# Onsager's bound, improved by the squares of the random-phase approximation: 5 electrons in 4 orbitals of the radical C=CS[O] with its H5–C1–C2–S dihedral at 150°

The radical C₂H₃OS (SMILES C=CS[O], with its heavy atoms numbered from the left), turned about its C1–C2 bond so that the dihedral H5–C1–C2–S is 150° (from 180°). Bond lengths in Å: S–O 1.47; C1–H6 1.08. We keep 5 electrons in 4 localized ROHF/cc-pVDZ orbitals of the doublet, and freeze the other 34. Filled in the mean field: 1 = σ(C1–H6), 2 = π(S–O). Half filled: 3 = π*(S–O). Empty: 4 = σ*(C1–H6).

H = Σ h_pq E_pq + ½ Σ (pq|rs) (E_pq E_rs − δ_qr E_ps), where E_pq = a†_p↑ a_q↑ + a†_p↓ a_q↓. It is defined by these rounded integrals, in units of 10 millihartree, with h_pq = h_qp and (pq|rs) = (qp|rs) = (rs|pq). Any others are zero.
h11 = −198, h22 = −176, h33 = −152, h44 = −107, h14 = −1, h23 = 14
(11|11) = 70, (11|22) = 19, (11|33) = 20, (11|44) = 64, (22|22) = 47, (22|33) = 44, (22|44) = 19, (33|33) = 44, (33|44) = 20, (44|44) = 64
(14|14) = 15, (23|23) = 15
(11|14) = 1, (22|23) = −6, (33|14) = 1, (33|23) = −8, (44|14) = −1
(14|23) = 1

Proved bounds are rounded outwards, the gaps between them come from the printed numbers, and a number after “at most” is rounded up. Means, estimates and other approximate numbers below are rounded one at a time, so a list of them can miss its exact total in the last digit, and one that shows as zero may just be small. The bounds and gains that are used to compare choices come from unrounded coefficients, so a proof with rounded ones can differ from them. Choices that are combined are tuned again together, so their gains do not simply add.

The aim is to bound the lowest energy E of 5 electrons from below, by writing H as nonnegative operators plus a one-electron operator. Write E12 for E_pq with p = 1 and q = 2, n1 = E11, T12 = E12 + E21 and |A|² = A†A.

## The repulsion as a sum of squares

Measure the densities from their mean-field values: δn1 = n1 − 2, δn2 = n2 − 2, δn3 = n3 − 1 and δn4 = n4. Let X_pq be δn_p for p = q and T_pq for p < q, and W = ½ Σ (pq|rs) X_pq X_rs, summed over p ≤ q and r ≤ s. Then H − W = Σ h_pq E_pq + J − S. Here J is the mean field's Hartree potential less its Hartree energy, and S = ½ Σ (pr|rq) E_pq is the self-interaction:
J = −460 + 198 n1 + 176 n2 + 172 n3 + 186 n4 + 3 T14 − 20 T23
S = 42.5 n1 + 31 n2 + 29.5 n3 + 39.5 n4 − 7 T23

Completing the square in each X in turn (a Cholesky factorization) writes W as a sum of squares of Hermitian operators, whose weights are all positive: δn1 35, δn2 21, δn3 1.4, δn4 2.7, T14 7.0, T23 5.8. Dropping W, as Onsager did, leaves
H ≥ −460 − 42.5 n1 − 31 n2 − 9.5 n3 + 39.5 n4 + 2 T14 + T23
A one-electron operator is least when the lowest eigenvectors of its matrix are filled with two electrons each. Its eigenvalues, rounded down, are −42.55, −31.05, −9.46 and 39.54, so E ≥ −460 − 2·42.55 − 2·31.05 − 9.46 = −616.66. Here and below, weights and slacks are shown rounded, but the weights' signs and the bounds on the eigenvalues were checked in exact arithmetic.

## A trial state

H is small enough to diagonalize numerically, so we use the ground state and its energy to choose a short trial state, allowing up to seven configurations and 26 determinants in all. For an upper bound, mix these configurations, where |22↑0⟩ means a†_1↑ a†_1↓ a†_2↑ a†_2↓ a†_3↑ acting on the vacuum, and so on:
φ1 = |22↑0⟩
φ2 = |02↑2⟩
The determinant |22↑0⟩ has the energy −2·198 − 2·176 − 152 + 70 + 47 + 4·19 + 2·20 + 2·44 − 15 = −594. By the Slater–Condon rules, the lower triangle of ⟨φi|H + 594|φj⟩ is
φ1: 0
φ2: 15, 176
Take ψ = 50 φ1 − 4 φ2. Then ⟨ψ|H + 594|ψ⟩ = −3184 and ⟨ψ|ψ⟩ = 2516, so E ≤ −594 − 3184/2516 ≤ −595.26.

## Where the slack is

Dropping W treats every X as if it could stay at zero. But in |22↑0⟩ a transition density T_ia, from an orbital i to an emptier orbital a, has ⟨T_ia²⟩ = n_i − n_a, so the loss should be near ½ Σ (n_i − n_a)(ia|ia) = 15 + 0.5·15 = 22.5. The bounds are in fact about 21.40 apart, of which ⟨W⟩ in ψ is 20.19, and 1.20 is the one-electron operator's mean in ψ above its minimum. Rounding accounts for the remaining 0.01.

## Squares that nearly vanish on the ground state

The de-excitation E_ia gives zero on the mean-field state, so a square built around it wastes little. With a little T_ia added, w E_ia + c T_ia = (w + c) E_ia + c E_ai has the form of an annihilation operator of the random-phase approximation. For any C = Σ c_pq X_pq and w > 0,
|w E_ia + C|²/w = w E_ai E_ia + ½ (T_ia C + C T_ia) + C²/w + ½ [E_ai − E_ia, C].
The two middle terms come out of W. The commutator is a one-electron operator, by [E_pq, E_rs] = δ_qr E_ps − δ_ps E_rq. The first term has to be paid for by the gap between the two orbitals' levels, which are the coefficients of n_i and n_a in the bound on H above. The operator E_ai E_ia is at most 2, and vanishes if a is empty or i is full, so for any split w = u + v with u, v ≥ 0,
2u (2 − n_i) + 2v n_a − w E_ai E_ia ≥ 0.
Subtracting this from H raises level i by 2u and lowers level a by 2v. For an estimate take C = c T_ia alone. It uses up the term ½ K T_ia² of W, where K = (ia|ia), when c + c²/w = K/2, and its commutator c (n_a − n_i) then gains c for each electron that i has more than a. The levels meet when 2w + 2c reaches their gap Δ, which gives c = KΔ/(2K + 2Δ).

| excitation i → a | K | Δ | c | w | estimated gain |
| --- | --- | --- | --- | --- | --- |
| 1 → 4 | 15 | 82 | 6.34 | 34.7 | 12.7 |
| 2 → 3 | 15 | 21.5 | 4.42 | 6.3 | 4.4 |

Excitations that share an orbital have to share its distance from the Fermi level, so begin with the best set that share none, leaving out any that gains under a tenth as much as the largest. That is 1 → 4 and 2 → 3, for an estimated gain of 17.1. Once T_ia² is used up, W can stay positive only if its other terms with T_ia go too. So each further X_pq enters C with about (ia|pq)/(1 + 2c/w), less whatever any other squares already take of that coupling. Since all the levels have to fit around one Fermi level, we take w and its split into u and v from a numerical optimization of every coefficient, and then tune them to suit this rule for C.

For 1 → 4 take u = 9.7 and v = 20:
38.8 − 19.4 n1 + 40 n4 − 29.7 E41E14 ≥ 0
|29.7 E14 + C14|²/29.7 ≥ 0, with C14 = 6.2 T14 + 0.7 δn1 + 0.8 δn3 − 0.7 δn4 + 0.6 T23
½ [E41 − E14, C14] = −6.2 n1 + 6.2 n4 + 0.7 T14

For 2 → 3 take u = 5.6 and v = 0:
22.4 − 11.2 n2 − 5.6 E32E23 ≥ 0
|5.6 E23 + C23|²/5.6 ≥ 0, with C23 = 4.25 T23 − 2.4 δn2 − 3.2 δn3 + 0.06 T14
½ [E32 − E23, C23] = −4.25 n2 + 4.25 n3 + 0.4 T23

Subtract all these nonnegative operators from H. An exact Cholesky factorization confirms that what remains of W is still a sum of squares. Its terms in the T_ia² are roughly
0.0051 T14² + 0.012 T23²
Dropping it leaves
H ≥ −521.2 − 16.9 n1 − 15.55 n2 − 13.75 n3 − 6.7 n4 + 1.3 T14 + 0.6 T23
Its eigenvalues, rounded down, are −17.07, −15.74, −13.57 and −6.54, so E ≥ −521.2 − 2·17.07 − 2·15.74 − 13.57 = −600.39.

The lower bound is at most 5.13 below the upper bound. Evaluating each nonnegative part in ψ shows where that slack lies.

| part | slack |
| --- | --- |
| the bound on E41E14 | 0.38 |
| the square for 1 → 4 | 0.75 |
| the bound on E32E23 | 0.00 |
| the square for 2 → 3 | 3.23 |
| what remains of W | 0.10 |
| the one-electron part | 0.67 |

## What to add next

- The bound on E_ai E_ia is loose when both electrons have moved from i to a. Squares of pair operators can put that slack to use. A plain square leaves a loss of K − 2c = K²/(K + Δ), which is roughly twice the pair's true correlation energy, so they should win back about half of that.
- Any sum q of the δn is an integer, so q(q + 1) ≥ 0 and q(q − 1) ≥ 0. Subtracting a multiple of the first spends some of W to lower those orbitals' levels, and of the second to raise them, which can leave more room for u and v.
- A leftover term in T_ia lets the one-electron part mix i and a without paying any repulsion. Centring the squares on another density adds that density's potential, which can cancel the term.

With every coefficient optimized numerically, the inequalities used so far would give about −600.22. The table has a selection of candidates. The last column is how much each candidate would add to that, optimized in the same way (computed, not proved).

| candidate | evidence | gain |
| --- | --- | --- |
| pair squares for 1 → 4 | ½ K²/(K + Δ) ≈ 1.16 | 1.08 |
| an upward shift of levels 1 and 4 | now at −16.9 and −6.7 | 0.00 |
| a downward shift of level 2 | now at −15.6 | 0.07 |
| a downward shift of level 3 | now at −13.8 | 0.00 |
| an upward shift of level 3 | now at −13.8 | 0.06 |
| new centres | T23 has the coefficient 0.6, and level 3 is now 1.8 above level 2 | 0.80 |

Go through the best candidates in order of gain, keeping each that still adds enough to those already kept, up to three now and two more in a second and last round. What counts as enough is set afresh in each round, from its best gain and the distance to the upper bound. Take pair squares for 1 → 4 and new centres, for a bound of about −598.47.

After that the others would add: an upward shift of levels 1 and 4, 0.00; a downward shift of level 2, 0.10; a downward shift of level 3, 0.00; an upward shift of level 3, 0.09. None of these is much more than a tenth of the distance to the upper bound, so stop there.

## The improved proof

Start again from Onsager's form of H, with new weights and with operators D in place of the C. The weights are found as before, and the D follow the same rule as the C. With that rule and the rounding, the proof can fall short of the optimized bound.

With the pair operator P_p = a_p↓ a_p↑, the bound on E_ai E_ia still holds after subtracting 2u |P_i†|² + 2v |P_a|². Put in their place 2u |P_i† + t P_a†|² + 2v |P_a + t P_i|², which nearly vanish if −t is near the amplitude for moving the pair from i to a. Since 2 (P_a†P_i + P_i†P_a) = T_ia² − 2 E_ai E_ia + n_a − n_i, 2|P_i|² ≤ n_i and 2|P_a†|² ≤ 2 − n_a, that gives
2u (2 − n_i) + 2v n_a + ½ s (T_ia² + n_a − n_i) + u t² (2 − n_a) + v t² n_i − w E_ai E_ia ≥ 0,
where s = 2 (u + v) t and w = u + v + s. We round u t² and v t² up.

For 1 → 4 take u = 10.8, v = 23.2 and s = 6.2, so that t ≈ 0.09:
43.38 − 24.5 n1 + 49.41 n4 + 3.1 T14² − 40.2 E41E14 ≥ 0
|40.2 E14 + D14|²/40.2 ≥ 0, with D14 = 3.99 T14 + 0.8 δn1 + 0.9 δn3 − 0.8 δn4 + 0.72 T23
½ [E41 − E14, D14] = −3.99 n1 + 3.99 n4 + 0.8 T14

For 2 → 3 take u = 6.4 and v = 0:
25.6 − 12.8 n2 − 6.4 E32E23 ≥ 0
|6.4 E23 + D23|²/6.4 ≥ 0, with D23 = 4.42 T23 − 2.5 δn2 − 3.4 δn3 + 0.06 T14
½ [E32 − E23, D23] = −4.42 n2 + 4.42 n3 + 0.45 T23

To recentre, replace each X by X − x in the D and in what remains of W, and each E_ia in its square by E_ia − x_ia/2. These squares stay nonnegative, and the commutators don't change. The x are tuned numerically along with the weights, and x_ia tends to have the opposite sign to the leftover coefficient of T_ia:
−0.02 for δn1, −0.08 for δn2, 0.08 for δn3, 0.02 for δn4, −0.04 for T14, −0.02 for T23
The old squares minus the new ones is linear in the X, and joins the one-electron part. It is Σ (pq|rs) x_pq (X_rs − ½ x_rs) + ½ Σ (w − 2s) x_ia (T_ia − ½ x_ia). That comes to
0.24004 − 0.08 n1 − 0.12 n2 + 0.12 n3 + 0.12 n4 − 1.136 T14 − 0.564 T23

Subtract all these nonnegative operators from H. An exact Cholesky factorization confirms that what remains of W is still a sum of squares. Its terms in the T_ia² are roughly
0.013 T14² + 0.015 T23²
Dropping it leaves
H ≥ −528.73996 − 14.09 n1 − 13.9 n2 − 13.8 n3 − 13.78 n4 + 0.064 T14 − 0.014 T23
Its eigenvalues, rounded down, are −14.11, −13.91, −13.8 and −13.77, so E ≥ −528.73996 − 2·14.11 − 2·13.91 − 13.8 = −598.57996.

The lower bound is at most 3.32 below the upper bound. Evaluating each nonnegative part in ψ shows where that slack lies.

| part | slack |
| --- | --- |
| the bound on E41E14 | 0.02 |
| the square for 1 → 4 | 0.05 |
| the bound on E32E23 | 0.00 |
| the square for 2 → 3 | 3.06 |
| what remains of W | 0.12 |
| the one-electron part | 0.06 |
| rounding of the total and of the rows above | 0.01 |

## Result

So, rounding outwards, −598.58 ≤ E ≤ −595.26 is proved for this Hamiltonian. The window is 3.32 wide (about 33 millihartree), against the 1.26 by which the upper bound lies below the mean-field determinant. Diagonalizing in floating point gives E ≈ −595.31, which isn't part of the proof.